Casimir bounds for Mn₁₃Cu₃ as a 16-site fragment of the face-centred cubic lattice

Sites 1, 7, 14 are Cu²⁺ (s = 1/2); sites 2…6, 8…13, 15, 16 are Mn²⁺ (s = 5/2). H = Σ J Sᵢ·Sⱼ over 24 bonds (model values, cm⁻¹):
J = 30 on 1–2, 1–3, 5–7, 7–10, 11–14, 14–15
J = 3 on 2–3, 3–6, 4–6, 5–10, 9–13, 10–13, 11–15, 12–16, 15–16
J = 1 on 2–4, 3–4, 4–8, 5–9, 8–9, 8–12, 9–10, 11–12, 12–15
Bound E₀, the lowest of its 1.0×10¹¹ energies, by splitting H into solvable pieces.

Bounds are rounded outwards (lower ones down, upper ones up). Gaps, the slack and its shares come from the printed numbers.

If H is a sum of pieces, E₀ is at least the sum of their lowest eigenvalues. S(A) sums the spins on the sites A, so S(A)² = Σ s(s+1) + 2Σ Sᵢ·Sⱼ. Two such spins of sizes a and b, coupled to c (written a ⊗ b → c), have S(A)·S(B) = [c(c+1) − a(a+1) − b(b+1)]/2. Images are under the 6 symmetries generated by (5 11)(7 14)(9 12)(10 15)(13 16) and (1 7)(2 5)(3 10)(4 9)(6 13).

Minimizing each bond, E₀ ≥ −6×30×(1/2)×(5/2 + 1) − 9×3×(5/2)×(5/2 + 1) − 9×(5/2)×(5/2 + 1) = −630. That would need S₄·S(2,3,6,8) = −4×8.75 = −35, below its minimum −27.5.

A star is a site with some of its neighbours. A linear program shares the couplings among stars:
  S₃·S(1,2,4,6) ≥ −(5/2)×(8 + 1) = −22.5; likewise S₁₀·S(5,7,9,13) and S₁₅·S(11,12,14,16)
  S₄·S(2,6,8) ≥ −(5/2)×(15/2 + 1) = −21.25; likewise S₉·S(5,8,13) and S₁₂·S(8,11,16)
  28.5 S₁·S(2,3) ≥ −28.5×(1/2)×(5 + 1) = −85.5; likewise S₇·S(5,10) and S₁₄·S(11,15)
  1.5 S₂·S(1,3) ≥ −1.5×(5/2)×(3 + 1) = −15; likewise S₅·S(7,10) and S₁₁·S(14,15)
  0.5 S₃·S(1,2) ≥ −0.5×(5/2)×(3 + 1) = −5; likewise S₁₀·S(5,7) and S₁₅·S(11,14)
  2 S₆·S(3,4) ≥ −2×(5/2)×(5 + 1) = −30; likewise S₁₃·S(9,10) and S₁₆·S(12,15)
Pairs in several pieces get their full J: 28.5 + 1.5 = 30 on 1–2; 28.5 + 1 + 0.5 = 30 on 1–3; 1.5 + 1 + 0.5 = 3 on 2–3; 2 + 1 = 3 on 3–6, 4–6 (and pairs equivalent by symmetry). So E₀ ≥ −3×22.5 − 3×21.25 − 3×85.5 − 3×15 − 3×5 − 3×30 = −537.75. No weights do better: ⟨Sᵢ·Sⱼ⟩ = −1.5 on 1–2, 1–3, 5–7, 7–10, 11–14, 14–15; −8.5 on 2–3, 5–10, 11–15; −6.25 on 2–4, 3–4, 3–6, 4–8, 5–9, 8–9, 8–12, 9–10, 10–13, 11–12, 12–15, 15–16; −8.75 on 4–6, 9–13, 12–16 obeys all such inequalities at this energy. But it makes S(3,4,6)² = 26.25 + 2×(−2×6.25 − 8.75) = −16.25, below its minimum 0.75.

Adding triangles:
  27 S₁·S(2,3) ≥ −27×(1/2)×(5 + 1) = −81; likewise S₇·S(5,10) and S₁₄·S(11,15)
  1.5 S(1,2,3)² ≥ 1.5×(1/2)×(3/2) = 1.125; likewise S(5,7,10)² and S(11,14,15)²
  0.5 S(3,4,6)² ≥ 0.5×(1/2)×(3/2) = 0.375; likewise S(9,10,13)² and S(12,15,16)²
  S₄·S(2,8) ≥ −(5/2)×(5 + 1) = −15; likewise S₉·S(5,8) and S₁₂·S(8,11)
  2 S₆·S(3,4) ≥ −2×(5/2)×(5 + 1) = −30; likewise S₁₃·S(9,10) and S₁₆·S(12,15)
Pairs in several pieces get their full J: 27 + 3 = 30 on 1–2, 1–3; 2 + 1 = 3 on 3–6, 4–6 (and pairs equivalent by symmetry). Subtract the squares' s(s+1) terms, 4.5×0.75 + 13.5×8.75 = 121.5. So E₀ ≥ −3×81 + 3×1.125 + 3×0.375 − 3×15 − 3×30 − 121.5 = −495. Bicliques such as S(1,4)·S(2,3) gain nothing.

S(A)², S(B)² and S(A)·S(B) commute, so mixed pieces are solvable too, bonded or not:
  (3/4) S₄·S(2,6,8) + (1/8) S(2,6,8)² is least at 5/2 ⊗ 15/2 → 5: (3/4)×(−85/4) + (1/8)×(255/4) = −255/32 [3 images]
  −(1/4) S₈·S(2,4,6) + (1/8) S(2,4,6)² is least at 5/2 ⊗ 5/2 → 5: −(1/4)×(25/4) + (1/8)×(35/4) = −15/32 [3 images]
  (1/2) S₈·S(4,9,12) ≥ −(1/2)×(5/2)×(15/2 + 1) = −85/8
  30 S₁·S(2,3) + (7/4) S(2,3)² is least at 1/2 ⊗ 4 → 7/2: 30×(−5/2) + (7/4)×20 = −40 [3 images]
  −(1/2) S₂·S(3,6) + (1/2) S(3,6)² is least at 5/2 ⊗ 1 → 7/2: −(1/2)×(5/2) + (1/2)×2 = −1/4 [3 images]
  2 S₆·S(3,4) + (1/2) S(3,4)² is least at 5/2 ⊗ 5 → 5/2: 2×(−15) + (1/2)×30 = −15 [3 images]
Pairs in several pieces get their full J: 7/2 − 1/2 = 3 on 2–3; 3/4 + 1/4 = 1 on 2–4; 2×1/4 − 1/2 = 0 on 2–6; 1/4 − 1/4 = 0 on 2–8, 6–8; 2 + 1 = 3 on 3–6; 2 + 3/4 + 1/4 = 3 on 4–6; 3/4 + 1/2 − 1/4 = 1 on 4–8 (and pairs equivalent by symmetry). Subtract the squares' s(s+1) terms, (75/4)×(35/4) = 2625/16. So E₀ ≥ −3×255/32 − 3×15/32 − 85/8 − 3×40 − 3×1/4 − 3×15 − 2625/16 = −1463/4.

Any state's mean energy bounds E₀ from above. A collinear state with 2, 3, 4, 5, 9, 10, 11, 12, 15 down frustrates 2–3, 2–4, 3–4, 5–9, 5–10, 9–10, 11–12, 11–15, 12–15 and gives −6×37.5 − 6×18.75 − 3×6.25 + 6×6.25 + 3×18.75 = −262.5. In a coupled state Sᵢ acts as gᵢS(A) (projection theorem), with g = 1 at first. Joining A to B adds the energy K times the product S(A)·S(B), where K = Σ J gᵢgⱼ over the bonds between them:
  Align S(2,3) to 5: g = 1/2, inner bonds 3×6.25 = 18.75.
  Align S(9,10) to 5: g = 1/2, inner bonds 1×6.25 = 6.25.
  Align S(11,15) to 5: g = 1/2, inner bonds 3×6.25 = 18.75.
  S(11,15) with S₁₄, 5 ⊗ 1/2 → 9/2: product (24.75 − 30 − 0.75)/2 = −3, K = 2×30×(1/2) = 30, energy −90; g scales by (30 − 3)/24.75 = 12/11 and −1/11.
  S(11,14,15) with S₁₂, 9/2 ⊗ 5/2 → 7: product (56 − 24.75 − 8.75)/2 = 11.25, K = 2×1×(6/11) = 12/11, energy 135/11; g scales by (24.75 + 11.25)/56 = 9/14 and 5/14.
  S(9,10) with S₁₃, 5 ⊗ 5/2 → 5/2: product (8.75 − 30 − 8.75)/2 = −15, K = 2×3×(1/2) = 3, energy −45; g scales by (30 − 15)/8.75 = 12/7 and −5/7.
  S₅ with S(9,10,13), 5/2 ⊗ 5/2 → 4: product (20 − 8.75 − 8.75)/2 = 1.25, K = 1×(6/7) + 3×(6/7) = 24/7, energy 30/7; g scales by 1/2 and 1/2.
  S(11,12,14,15) with S₁₆, 7 ⊗ 5/2 → 9/2: product (24.75 − 56 − 8.75)/2 = −20, K = 3×(5/14) + 3×(27/77) = 327/154, energy −3270/77; g scales by (56 − 20)/24.75 = 16/11 and −5/11.
  S₁ with S(2,3), 1/2 ⊗ 5 → 9/2: product (24.75 − 0.75 − 30)/2 = −3, K = 2×30×(1/2) = 30, energy −90; g scales by (0.75 − 3)/24.75 = −1/11 and 12/11.
  S₄ with S(11,12,14,15,16), 5/2 ⊗ 9/2 → 7: product (56 − 8.75 − 24.75)/2 = 11.25, K = 0, energy 0; g scales by (8.75 + 11.25)/56 = 5/14 and 9/14.
  S(5,9,10,13) with S₇, 4 ⊗ 1/2 → 7/2: product (15.75 − 20 − 0.75)/2 = −2.5, K = 30×(1/2) + 30×(3/7) = 195/7, energy −975/14; g scales by (20 − 2.5)/15.75 = 10/9 and −1/9.
  S(4,11,12,14,15,16) with S₈, 7 ⊗ 5/2 → 9/2: product (24.75 − 56 − 8.75)/2 = −20, K = 1×(5/14) + 1×(180/539) = 745/1078, energy −7450/539; g scales by (56 − 20)/24.75 = 16/11 and −5/11.
  S(1,2,3) with S(4,8,11,12,14,15,16), 9/2 ⊗ 9/2 → 7: product (56 − 24.75 − 24.75)/2 = 3.25, K = 2×1×(40/77)×(6/11) = 480/847, energy 1560/847; g scales by 1/2 and 1/2.
  S(1,2,3,4,8,11,12,14,15,16) with S₆, 7 ⊗ 5/2 → 9/2: product (24.75 − 56 − 8.75)/2 = −20, K = 3×(3/11) + 3×(20/77) = 123/77, energy −2460/77; g scales by (56 − 20)/24.75 = 16/11 and −5/11.
  S(1,2,3,4,6,8,11,12,14,15,16) with S(5,7,9,10,13), 9/2 ⊗ 7/2 → 8: product (72 − 24.75 − 15.75)/2 = 15.75, K = 1×(−40/121)×(10/21) = −400/2541, energy −300/121.
So E₀ ≤ 2×18.75 + 6.25 − 2×90 + 135/11 − 45 + 30/7 − 3270/77 − 975/14 − 7450/539 + 1560/847 − 2460/77 − 300/121 < −323.20, with S = 8.

method | certified E₀ | relative gap to −354.36
24 bonds | ≥ −630.00 | 78%
+ 88 stars | ≥ −537.75 | 52%
+ 9 triangles | ≥ −495.00 | 40%
+ 6 bicliques | ≥ −495.00 | 40%
16 pieces as above | ≥ −365.75 | 3.2%
SDP, ⟨O†O⟩ ≥ 0 for O linear in the spins (30 moments, <0.1 s) | ≥ −528.72 | 49%
SDP, O quadratic (1300 moments, 3 s) | ≥ −360.66 | 1.8%
collinear | ≤ −262.50 | 26%
coupled | ≤ −323.20 | 8.8%
matrix-product state (80 multiplets kept, S = 5, 9 s) | ≤ −354.36 | 0

Uncertified ⟨Sᵢ·Sⱼ⟩, averaged over images, in the matrix-product state (coupled state in brackets): −1.21 (−1.42) on 1–2, −1.20 (−1.36) on 1–3, 0.85 (4.52) on 2–3, −5.54 (2.71) on 2–4, 2.91 (4.44) on 3–4, −6.80 (−6.66) on 3–6, −6.29 (−6.61) on 4–6, −6.37 (−5.43) on 4–8. The last split's slack, −354.36 + 365.75 = 11.39, divides among its pieces by how far their means in that state (from unrounded correlations) exceed their minima:
piece | mean | minimum | share with images
30 S₁·S(2,3) + 1.75 S(2,3)² | −38.78 | −40 | 32%
−0.5 S₂·S(3,6) + 0.5 S(3,6)² | 0.51 | −0.25 | 20%
−0.25 S₈·S(2,4,6) + 0.125 S(2,4,6)² | 0.16 | −15/32 | 17%
2 S₆·S(3,4) + 0.5 S(3,4)² | −14.53 | −15 | 12%
0.75 S₄·S(2,6,8) + 0.125 S(2,6,8)² | −7.61 | −255/32 | 9%
0.5 S₈·S(4,9,12) | −9.55 | −10.625 | 9%
Rounding makes the shares total 99%.